The scattering parameter of the finite-range potential r²(1 − r³)² in four dimensions, ℓ = 0, bounded by its Born series

In the continuum in four dimensions, H = −∇² + g v(r) (ħ = 1, mass ½), with v(r) = r²(1 − r³)² for r < 1 and v = 0 beyond. At zero energy and ℓ = 0 the radial function R approaches 1 − a/r². How tightly do N Born terms confine a at g = −24 and g = 120, and what changes with ℓ = 1?

Bounds are rounded outwards (lower ones down, upper ones up), as is the limit on the eigenvalues x, but coefficients in formulas go to the nearest. Percentages, except shares of μ, come from the printed numbers.

Expand R = Σ(−g)ⁿfₙ from the free solution f₀ = 1. Later orders are bounded and solve −fₙ₊₁″ − 3fₙ₊₁′/r = v fₙ with fₙ₊₁′(1) = −2fₙ₊₁(1). Then a = m₀g − m₁g² + m₂g³ − …, with mₙ = fₙ₊₁(1).

v f₀ = r² − 2r⁵ + r⁸
f₁ = 9/280 − r⁴/24 + 2r⁷/63 − r¹⁰/120
m₀ = 1/72 ≈ 0.01388889
v f₁ = 9r²/280 − 9r⁵/140 − r⁶/24 + 9r⁸/280 + 29r⁹/252 − 143r¹²/1260 + 61r¹⁵/1260 − r¹⁸/120
f₂ = 24107/29321600 − 3r⁴/2240 + r⁷/980 + r⁸/1920 − 3r¹⁰/11200 − 29r¹¹/36036 + 143r¹⁴/282240 − 61r¹⁷/406980 + r²⁰/52800
m₁ = 569/1738880 ≈ 0.0003272221
m₂ ≈ 7.956361×10⁻⁶, m₃ ≈ 1.941768×10⁻⁷, m₄ ≈ 4.741293×10⁻⁹, m₅ ≈ 1.157781×10⁻¹⁰

These are moments of a positive measure μ on the eigenvalues x of the Birman–Schwinger kernel K = √v (−∇²)⁻¹ √v, and a = ∫ g dμ/(1 + gx). Here Tr K = 9/280 ≈ 0.032143, which exceeds each x, so 0 < x < 1/31. For g > −31, Jensen's inequality for dμ shows that (g/72)/(1 + 5121g/217360) is below a for repulsion and above it for attraction. For x dμ it gives a ≤ g/72 − (569g²/1738880)/(1 + 0.0243149g). For (1 − 31x)dμ, whose mean is (m₁ − 31m₂)/(m₀ − 31m₁) ≈ 0.0215153, it gives a ≥ 0.0112454g/(1 + 0.0215153g) + 0.00264349g/(1 + g/31). With m₀m₂ − m₁² ≈ 3.4307×10⁻⁹, m₀m₃ − m₁m₂ ≈ 9.3403×10⁻¹¹ and m₁m₃ − m₂² ≈ 2.3527×10⁻¹³, the two-point Gauss rule sharpens the first formula to (g/72 + 0.0000509111g²)/(1 + 0.0272256g + 0.0000685767g²). Decimals are shown rounded, while these formulas, the Born sums and the bounds use unrounded ones. The tables use such rules for N moments, fixing nodes at the ends of the range as needed (Radau, Lobatto), and gaps are relative to a as found by direct integration.

At g = −24 the sector has no bound state, since 24 < 31:
N | Born sum | lower | upper | gap
1 | −0.3333 | −1.477 | −0.333 | 145%
2 | −0.5218 | −1.169 | −0.767 | 51%
3 | −0.6318 | −0.840 | −0.7859 | 6.9%
4 | −0.6962 | −0.7920 | −0.787411 | 0.58%
5 | −0.7340 | −0.787491 | −0.78742959 | 0.0078%
Direct integration (uncertified) gives −0.78743005, so the four-term sum misses by 12% and the Gauss rule by 0.0024%.

At g = 120 the series diverges, its radius being below m₀/m₁ ≈ 42.44:
N | Born sum | lower | upper | gap
1 | 1.667 | 0.342 | 1.67 | 291%
2 | −3.045 | 0.435 | 0.700 | 58%
3 | 10.70 | 0.441 | 0.4640 | 5.0%
4 | −29.56 | 0.45670 | 0.4620 | 1.2%
5 | 88.42 | 0.45676 | 0.456994 | 0.051%
6 | −257.3 | 0.45696346 | 0.456987 | 0.0052%
Direct integration (uncertified) gives 0.45696433, so the upper bound has 95% of the slack at N = 4. The hard sphere's a ≤ 1 beats the upper bound up to N = 1.

With ℓ = 1, R approaches r − a/r³, R/r = Σ(−g)ⁿfₙ, f₀ = 1 and −fₙ₊₁″ − 5fₙ₊₁′/r = v fₙ with fₙ₊₁′(1) = −4fₙ₊₁(1):
v f₀ = r² − 2r⁵ + r⁸
f₁ = 9/560 − r⁴/32 + 2r⁷/77 − r¹⁰/140
m₀ = 9/2464 ≈ 0.003652597
m₁ = 67/2069760, m₂ ≈ 3.134964×10⁻⁷, m₃ ≈ 3.088074×10⁻⁹
Now Tr K = 9/560 ≈ 0.016071 and Tr K² = 27297/258030080 ≈ 0.00010579, so 0 < x < 1/97. For g > −97, 0.000815249g/(1 + 0.00382692g) + 0.00283735g/(1 + g/97) ≤ a ≤ 9g/2464 − (67g²/2069760)/(1 + 0.00968451g). At g = −24 that is −0.112029 ≤ a ≤ −0.111954, around the integrated −0.11198518, a gap of 0.067% instead of 6.9%. The Gauss rule (9g/2464 + 0.0000101420g²)/(1 + 0.0116391g + 0.0000173224g²) gives a ≤ −0.11198483. Numerically, the largest x is 1/101.0 instead of 1/40.95, and its share of μ 87% instead of 96%.